The magnetization curve of the spin-2 XX chain with single-ion anisotropy

Each site n ∈ ℤ has a spin Sₙ of length 2 (ħ = 1), and

H = H₀ − h Sᶻ_total, with H₀ = Σₙ [SˣₙSˣₙ₊₁ + SʸₙSʸₙ₊₁ + (Sᶻₙ)²].

Bound M, the ground state's Sᶻ per site, for h ≥ 0.

Bounds on energies, M and h are rounded outwards (lower ones down, upper ones up). Widths come from the printed bounds.

Let e(h) be the ground-state energy per site. At h = 4.2, the translates of

K = 0.5 (Sˣ₁Sˣ₂ + Sʸ₁Sʸ₂) + 0.5 (Sˣ₂Sˣ₃ + Sʸ₂Sʸ₃) + 0.1 (Sᶻ₁)² + 0.8 (Sᶻ₂)² + 0.1 (Sᶻ₃)² − 0.8 Sᶻ₁ − 2.6 Sᶻ₂ − 0.8 Sᶻ₃

add up to H. The lowest sectors of K begin at −5.661 for total Sᶻ = 2 (15 states), −5.9414 for 3 (10), −5.907 for 4 (6) and −5.472 for 5 (3). So e(4.2) ≥ −5.942.

Below, L ≤ e comes in the same way from clusters of up to five spins, with optimized weights. These are separate certificates, which are not printed, and L(4.2) = −5.824 improves on the bound from K. A matrix-product state with ⟨H₀⟩ ≤ ε and magnetization m (both rounded safely) gives e ≤ U = ε − hm, rounded up. Reversing all spins shows that M ≥ 0 for h > 0. A ground state at h is a trial state at h′, so (h′ − h)M ≤ U(h) − L(h′), and the best h′ on each side gives the last column. A cluster certificate proves M = 2 for h > 7.001.

h | ε | m | U | L | proved M
0 | −3.4251 | 0 | −3.4251 | −3.509 | within ±0.22
0.6 | −3.3775 | 0.1586 | −3.4726 | −3.553 | 0 to 0.37
1.2 | −3.2347 | 0.3174 | −3.6155 | −3.691 | 0.10 to 0.53
1.8 | −2.9961 | 0.4764 | −3.8536 | −3.928 | 0.27 to 0.69
2.4 | −2.6614 | 0.6357 | −4.187 | −4.265 | 0.43 to 0.85
3 | −2.2297 | 0.7956 | −4.6165 | −4.693 | 0.58 to 1.00
3.6 | −1.6994 | 0.9563 | −5.142 | −5.211 | 0.74 to 1.14
4.2 | −1.0684 | 1.1181 | −5.7644 | −5.824 | 0.92 to 1.30
4.8 | −0.332 | 1.2817 | −6.4841 | −6.54 | 1.10 to 1.46
5.4 | 0.5158 | 1.4479 | −7.3028 | −7.357 | 1.27 to 1.62
6 | 1.4926 | 1.6192 | −8.2226 | −8.27 | 1.44 to 1.77
6.6 | 2.6494 | 1.8026 | −9.2477 | −9.28001 | 1.62 to 1.93
7.2 | 4 | 2 | −10.4 | −10.4 | 2

The trial magnetization rises at every step of this grid until it saturates.

At h = 3.6, the rows 3 and 4.2 give (−4.693 + 5.142)/0.6 ≤ M ≤ (−5.142 + 5.824)/0.6. That interval depends on the cluster as follows. The row S₁S₂S₃ beats the −5.942 of K on the same cluster, because K has simple weights in place of the optimal ones.

cluster | L(3) | L(4.2) | M(3.6) | width, as a part of saturation | time
S₁S₂ | −5.00001 | −6.20001 | 0.23 to 1.77 | 77% | 0.05 s
S₁S₂S₃ | −4.809 | −5.941 | 0.55 to 1.34 | 40% | 0.1 s
S₁…S₄ | −4.734 | −5.856 | 0.68 to 1.19 | 26% | 0.4 s
up to 5 spins | −4.693 | −5.824 | 0.74 to 1.14 | 20% | 2 s

The rounded table can't prove an exactly flat plateau, but it limits how wide one can be. A state of magnetization M has ⟨H₀⟩ ≥ L + hM for every row of the first table. To be a ground state it must lie at or below every trial energy, which is possible only between the fields listed here for chosen values of M.

M | ⟨H₀⟩ ≥ | lowest h | highest h
0 | −3.509 | 0 | (−3.3775 + 3.509)/0.1586 ≤ 0.83
1 | −1.611 | (−1.611 + 2.2297)/(1 − 0.7956) ≥ 3.02 | (−0.332 + 1.611)/(1.2817 − 1) ≤ 4.55